Casimir bounds for Ni₉ as a 9-site fragment of the triangular lattice

All 9 sites are Ni²⁺ (s = 1). H = Σ J Sᵢ·Sⱼ over 11 bonds (model values, cm⁻¹):
J = 20 on 1–2, 2–3
J = 12 on 2–4, 2–5, 6–7, 8–9
J = 10 on 1–4, 3–5, 4–5, 4–7, 5–8
Bound E₀, the lowest of its 19,683 energies, by splitting H into solvable pieces.

Bounds are rounded outwards (lower ones down, upper ones up). Gaps, the slack and its shares come from the printed numbers.

If H is a sum of pieces, E₀ is at least the sum of their lowest eigenvalues. S(A) sums the spins on the sites A, so S(A)² = Σ s(s+1) + 2Σ Sᵢ·Sⱼ. Two such spins of sizes a and b, coupled to c (written a ⊗ b → c), have S(A)·S(B) = [c(c+1) − a(a+1) − b(b+1)]/2. Images are under (1 3)(4 5)(6 9)(7 8).

Minimizing each bond, E₀ ≥ −2×20×1×(1 + 1) − 5×10×1×(1 + 1) − 4×12×1×(1 + 1) = −276. That would need S₂·S(1,3,4,5) = −4×2 = −8, below its minimum −5.

A star is a site with some of its neighbours. A linear program shares the couplings among stars:
  12 S₂·S(1,3,4,5) ≥ −12×1×(4 + 1) = −60
  5 S₄·S(1,5,7) ≥ −5×1×(3 + 1) = −20; likewise S₅·S(3,4,8)
  5 S₁·S(2,4) ≥ −5×1×(2 + 1) = −15; likewise S₃·S(2,5)
  3 S₂·S(1,3) ≥ −3×1×(2 + 1) = −9
  5 S₇·S(4,6) ≥ −5×1×(2 + 1) = −15; likewise S₈·S(5,9)
  7 S₆·S₇ ≥ −7×1×(1 + 1) = −14; likewise S₈·S₉
Pairs in several pieces get their full J: 12 + 5 + 3 = 20 on 1–2; 2×5 = 10 on 1–4, 4–5, 4–7; 7 + 5 = 12 on 6–7 (and pairs equivalent by symmetry). So E₀ ≥ −60 − 2×20 − 2×15 − 9 − 2×15 − 2×14 = −197. No weights do better: ⟨Sᵢ·Sⱼ⟩ = −1.5 on 1–2, 1–4, 2–3, 3–5, 4–5; −1 on 2–4, 2–5, 4–7, 5–8; −2 on 6–7, 8–9 obeys all such inequalities at this energy. But it makes S(1,2,4)² = 6 + 2×(−2×1.5 − 1) = −2, below its minimum 0.

Adding triangles:
  5 S(1,2,4)² ≥ 0; likewise S(2,3,5)²
  10 S₂·S(1,3) ≥ −10×1×(2 + 1) = −30
  S(2,4,5)² ≥ 0
  4 S₄·S(5,7) ≥ −4×1×(2 + 1) = −12; likewise S₅·S(4,8)
  6 S₇·S(4,6) ≥ −6×1×(2 + 1) = −18; likewise S₈·S(5,9)
  6 S₆·S₇ ≥ −6×1×(1 + 1) = −12; likewise S₈·S₉
Pairs in several pieces get their full J: 2×10 = 20 on 1–2; 10 + 2 = 12 on 2–4; 2×4 + 2 = 10 on 4–5; 6 + 4 = 10 on 4–7; 2×6 = 12 on 6–7 (and pairs equivalent by symmetry). Subtract the squares' s(s+1) terms, 33×2 = 66. So E₀ ≥ −30 − 2×12 − 2×18 − 2×12 − 66 = −180. Bicliques such as S(1,5)·S(2,4) gain nothing.

S(A)², S(B)² and S(A)·S(B) commute, so mixed pieces are solvable too, bonded or not:
  16 S₂·S(1,3,4,5) + 4 S(1,3,4,5)² is least at 1 ⊗ 2 → 1: 16×(−3) + 4×6 = −24
  −4 S₁·S(3,5) + S(3,5)² is least at 1 ⊗ 2 → 3: −4×2 + 6 = −2 [2 images]
  −4 S₄·S(2,3) + 2 S(2,3)² is least at 1 ⊗ 1 → 2: −4×1 + 2×2 = 0 [2 images]
  10 S₇·S(4,6) ≥ −10×1×(2 + 1) = −30; likewise S₈·S(5,9)
  2 S₄·S₅ ≥ −2×1×(1 + 1) = −4
  2 S₆·S₇ ≥ −2×1×(1 + 1) = −4; likewise S₈·S₉
Pairs in several pieces get their full J: 16 + 4 = 20 on 1–2; 8 − 2×4 = 0 on 1–3, 1–5; 8 + 2 = 10 on 1–4, 4–5; 16 − 4 = 12 on 2–4; 10 + 2 = 12 on 6–7 (and pairs equivalent by symmetry). Subtract the squares' s(s+1) terms, 28×2 = 56. So E₀ ≥ −24 − 2×2 − 2×30 − 4 − 2×4 − 56 = −156.

Any state's mean energy bounds E₀ from above. A collinear state with 2, 4, 6, 8 down frustrates 2–4, 3–5 and gives −2×20 − 3×12 − 4×10 + 10 + 12 = −94. In a coupled state Sᵢ acts as gᵢS(A) (projection theorem), with g = 1 at first. Joining A to B adds the energy K times the product S(A)·S(B), where K = Σ J gᵢgⱼ over the bonds between them:
  Align S(1,3) to 2: g = 1/2.
  Align S(4,6) to 2: g = 1/2.
  Align S(5,9) to 2: g = 1/2.
  S(4,6) with S₇, 2 ⊗ 1 → 1: product (2 − 6 − 2)/2 = −3, K = 10×(1/2) + 12×(1/2) = 11, energy −33; g scales by (6 − 3)/2 = 3/2 and −1/2.
  S(5,9) with S₈, 2 ⊗ 1 → 1: product (2 − 6 − 2)/2 = −3, K = 10×(1/2) + 12×(1/2) = 11, energy −33; g scales by (6 − 3)/2 = 3/2 and −1/2.
  S(4,6,7) with S(5,8,9), 1 ⊗ 1 → 0: product (0 − 2 − 2)/2 = −2, K = 10×(3/4)×(3/4) = 5.625, energy −11.25.
  S(1,3) with S₂, 2 ⊗ 1 → 1: product (2 − 6 − 2)/2 = −3, K = 2×20×(1/2) = 20, energy −60.
So E₀ ≤ −2×33 − 11.25 − 60 = −137.25, with S = 1 carried by S(1,2,3).

method | certified E₀ | relative gap to −145.75
11 bonds | ≥ −276.00 | 89%
+ 37 stars | ≥ −197.00 | 35%
+ 3 triangles | ≥ −180.00 | 23%
+ 2 bicliques | ≥ −180.00 | 23%
10 pieces as above | ≥ −156.00 | 7.0%
SDP, ⟨O†O⟩ ≥ 0 for O linear in the spins (20 moments, <0.1 s) | ≥ −198.23 | 36%
SDP, O quadratic (366 moments, 0.2 s) | ≥ −148.78 | 2.1%
collinear | ≤ −94.00 | 36%
coupled | ≤ −137.25 | 5.8%
diagonalization (blocks ≤ 750, 0.4 s) | −145.76 to −145.75 | 0

Uncertified ⟨Sᵢ·Sⱼ⟩, averaged over images, in the ground state (coupled state in brackets): −1.331 (−1.500) on 1–2, −0.974 (0.000) on 1–4, 0.137 (0.000) on 2–4, −1.229 (−1.125) on 4–5, −1.155 (−1.500) on 4–7, −1.706 (−1.500) on 6–7. The last split's slack, −145.75 + 156 = 10.25, divides among its pieces by how far their means in that state (from unrounded correlations) exceed their minima:
piece | mean | minimum | share with images
10 S₇·S(4,6) | −28.6 | −30 | 27%
−4 S₁·S(3,5) + S(3,5)² | −1.08 | −2 | 18%
16 S₂·S(1,3,4,5) + 4 S(1,3,4,5)² | −22.45 | −24 | 15%
2 S₄·S₅ | −2.46 | −4 | 15%
−4 S₄·S(2,3) + 2 S(2,3)² | 0.68 | 0 | 13%
2 S₆·S₇ | −3.41 | −4 | 12%

Diagonalization finds S = 0 for the ground state, not the coupled state's 1. It puts other total spins, led by 1, above −145.41, so at least 0.34 cm⁻¹ higher.